Keeping one direction of a positive remainder for a linear-plus-quadratic potential in five dimensions

(a) A particle in five dimensions has H = −∇² + V with V = r²/4 + r/2 (ħ²/2m = 1). E₀ is its lowest energy. Compare V with a solvable potential, then improve that bound by the Cauchy–Schwarz inequality.
(b) As in (a), with V = r² + r/2.
(c) As in (a), with V = 9r² + r/2.

Bounds are rounded outwards (lower ones down, upper ones up). Percentages come from the rounded numbers as printed.

(a) The ground state has no node, so work among radial states. Here ∇²ψ = ψ″ + 4ψ′/r, with weight r⁴.

With the Coulomb potential V₀ = −4/r, H₀ has levels eₙ = −4/(n + 2)². It has φ = e^(−r) at energy e₀ = −1 and a gap Δ = 5/9 above it. The remainder P = V − V₀ − 15/4 is nonnegative,
  r(V − V₀ − 15/4) = r³/4 + r²/2 − 15r/4 + 4 = (r − 5/3)²(r/4 + 4/3) + 8/27 ≥ 0
and dropping it gives E₀ ≥ −1 + 15/4 = 11/4.

Keep instead P ≥ |Pφ⟩⟨Pφ|/⟨P⟩ and H₀ ≥ e₀ + Δ(1 − |φ⟩⟨φ|). Their sum exceeds e₀ by at least the lower eigenvalue δ of a 2 × 2 matrix on the span of φ and Pφ, with trace Δ + ⟨P²⟩/⟨P⟩ and determinant Δ⟨P⟩. Averaging over the normalized φ², ⟨rⁿ⁺¹⟩/⟨rⁿ⟩ = (n + 5)/2, so ⟨1/r²⟩ = 1/3, ⟨1/r⟩ = 1/2, ⟨r⟩ = 5/2, ⟨r²⟩ = 15/2, ⟨r³⟩ = 105/4 and ⟨r⁴⟩ = 105. Then
  ⟨P⟩ = ⟨r²/4 + r/2 − 15/4 + 4/r⟩ = 15/8 + 5/4 − 15/4 + 2 = 11/8
  ⟨P²⟩ = ⟨r⁴/16 + r³/4 − 13r²/8 − 7r/4 + 289/16 − 30/r + 16/r²⟩ = 105/16 + 105/16 − 195/16 − 35/8 + 289/16 − 15 + 16/3 = 119/24
  trace = 5/9 + (119/24)/(11/8) = 412/99 and determinant = 55/72
so E₀ ≥ 11/4 + δ = 11/4 + 206/99 − √((206/99)² − 55/72) > 2.942. From above, φ itself gives E₀ ≤ 11/4 + 11/8 = 33/8 = 4.125.

The state ψ = e^(−a²r²/2) has ⟨rⁿ⁺²⟩/⟨rⁿ⟩ = (n + 5)/(2a²) and ⟨r⟩ = 8/(3√π·a), and kinetic energy 5a²/2. So ⟨H⟩ = 5a²/2 + 5/(8a²) + 4/(3√π·a), which has a minimum near a = 0.778, and a = 3/4 gives E₀ ≤ 45/32 + 10/9 + 16/(9√π) < 3.521.

So 2.942 ≤ E₀ ≤ 3.521, a gap of 16% of the zero-point energy. Numerically (uncertified) E₀ ≈ 3.5119. On the same scale the lower bounds 2.750 and 2.942 miss it by 22% and 16%, and the upper bounds 4.125 and 3.521 by 17% and 0.26%. The projection recovers 25% of what dropping P lost. Temple's inequality can't use this φ and this gap, because ⟨P⟩ ≥ Δ.

(b) With the Coulomb potential V₀ = −8/r, H₀ has levels eₙ = −16/(n + 2)². It has φ = e^(−2r) at energy e₀ = −4 and a gap Δ = 20/9 above it. The remainder P = V − V₀ − 33/4 is nonnegative,
  r(V − V₀ − 33/4) = r³ + r²/2 − 33r/4 + 8 = (r − 3/2)²(r + 7/2) + 1/8 ≥ 0
and dropping it gives E₀ ≥ −4 + 33/4 = 17/4.

Averaging over the normalized φ², ⟨rⁿ⁺¹⟩/⟨rⁿ⟩ = (n + 5)/4, so ⟨1/r²⟩ = 4/3, ⟨1/r⟩ = 1, ⟨r⟩ = 5/4, ⟨r²⟩ = 15/8, ⟨r³⟩ = 105/32 and ⟨r⁴⟩ = 105/16. Then
  ⟨P⟩ = ⟨r² + r/2 − 33/4 + 8/r⟩ = 15/8 + 5/8 − 33/4 + 8 = 9/4
  ⟨P²⟩ = ⟨r⁴ + r³ − 65r²/4 + 31r/4 + 1217/16 − 132/r + 64/r²⟩ = 105/16 + 105/32 − 975/32 + 155/16 + 1217/16 − 132 + 256/3 = 443/24
  trace = 20/9 + (443/24)/(9/4) = 563/54 and determinant = 5
so E₀ ≥ 17/4 + δ = 17/4 + 563/108 − √((563/108)² − 5) > 4.753. From above, φ itself gives E₀ ≤ 17/4 + 9/4 = 13/2 = 6.5.

The state ψ = e^(−a²r²/2) has ⟨rⁿ⁺²⟩/⟨rⁿ⟩ = (n + 5)/(2a²) and ⟨r⟩ = 8/(3√π·a), and kinetic energy 5a²/2. So ⟨H⟩ = 5a²/2 + 5/(2a²) + 4/(3√π·a), which has a minimum near a = 1.04, and a = 1 gives E₀ ≤ 5/2 + 5/2 + 4/(3√π) = 5 + 4/(3√π) < 5.753.

So 4.753 ≤ E₀ ≤ 5.753, a gap of 17% of the zero-point energy. Numerically (uncertified) E₀ ≈ 5.7384. On the same scale the lower bounds 4.250 and 4.753 miss it by 26% and 17%, and the upper bounds 6.500 and 5.753 by 13% and 0.25%. The projection recovers 34% of what dropping P lost. Temple's inequality can't use this φ and this gap, because ⟨P⟩ ≥ Δ.

(c) With the Coulomb potential V₀ = −12/r, H₀ has levels eₙ = −36/(n + 2)². It has φ = e^(−3r) at energy e₀ = −9 and a gap Δ = 5 above it. The remainder P = V − V₀ − 21 is nonnegative,
  r(V − V₀ − 21) = 9r³ + r²/2 − 21r + 12 = 9r(r − 5/6)² + (31/2)(r − 109/124)² + 23/992 ≥ 0
and dropping it gives E₀ ≥ −9 + 21 = 12.

Averaging over the normalized φ², ⟨rⁿ⁺¹⟩/⟨rⁿ⟩ = (n + 5)/6, so ⟨1/r²⟩ = 3, ⟨1/r⟩ = 3/2, ⟨r⟩ = 5/6, ⟨r²⟩ = 5/6, ⟨r³⟩ = 35/36 and ⟨r⁴⟩ = 35/27. Then
  ⟨P⟩ = ⟨9r² + r/2 − 21 + 12/r⟩ = 15/2 + 5/12 − 21 + 18 = 59/12
  ⟨P²⟩ = ⟨81r⁴ + 9r³ − 1511r²/4 + 195r + 453 − 504/r + 144/r²⟩ = 105 + 35/4 − 7555/24 + 325/2 + 453 − 756 + 432 = 2171/24
  trace = 5 + (2171/24)/(59/12) = 2761/118 and determinant = 295/12
so E₀ ≥ 12 + δ = 12 + 2761/236 − √((2761/236)² − 295/12) > 13.10. From above, φ itself gives E₀ ≤ 12 + 59/12 = 203/12 < 16.92.

The state ψ = e^(−a²r²/2) has ⟨rⁿ⁺²⟩/⟨rⁿ⟩ = (n + 5)/(2a²) and ⟨r⟩ = 8/(3√π·a), and kinetic energy 5a²/2. So ⟨H⟩ = 5a²/2 + 45/(2a²) + 4/(3√π·a), which has a minimum near a = 1.74, and a = 5/3 gives E₀ ≤ 125/18 + 81/10 + 4/(5√π) = 677/45 + 4/(5√π) < 15.50.

So 13.10 ≤ E₀ ≤ 15.50, a gap of 16% of the zero-point energy. Numerically (uncertified) E₀ ≈ 15.433. On the same scale the lower bounds 12.00 and 13.10 miss it by 22% and 15%, and the upper bounds 16.92 and 15.50 by 9.6% and 0.43%. The projection recovers 32% of what dropping P lost.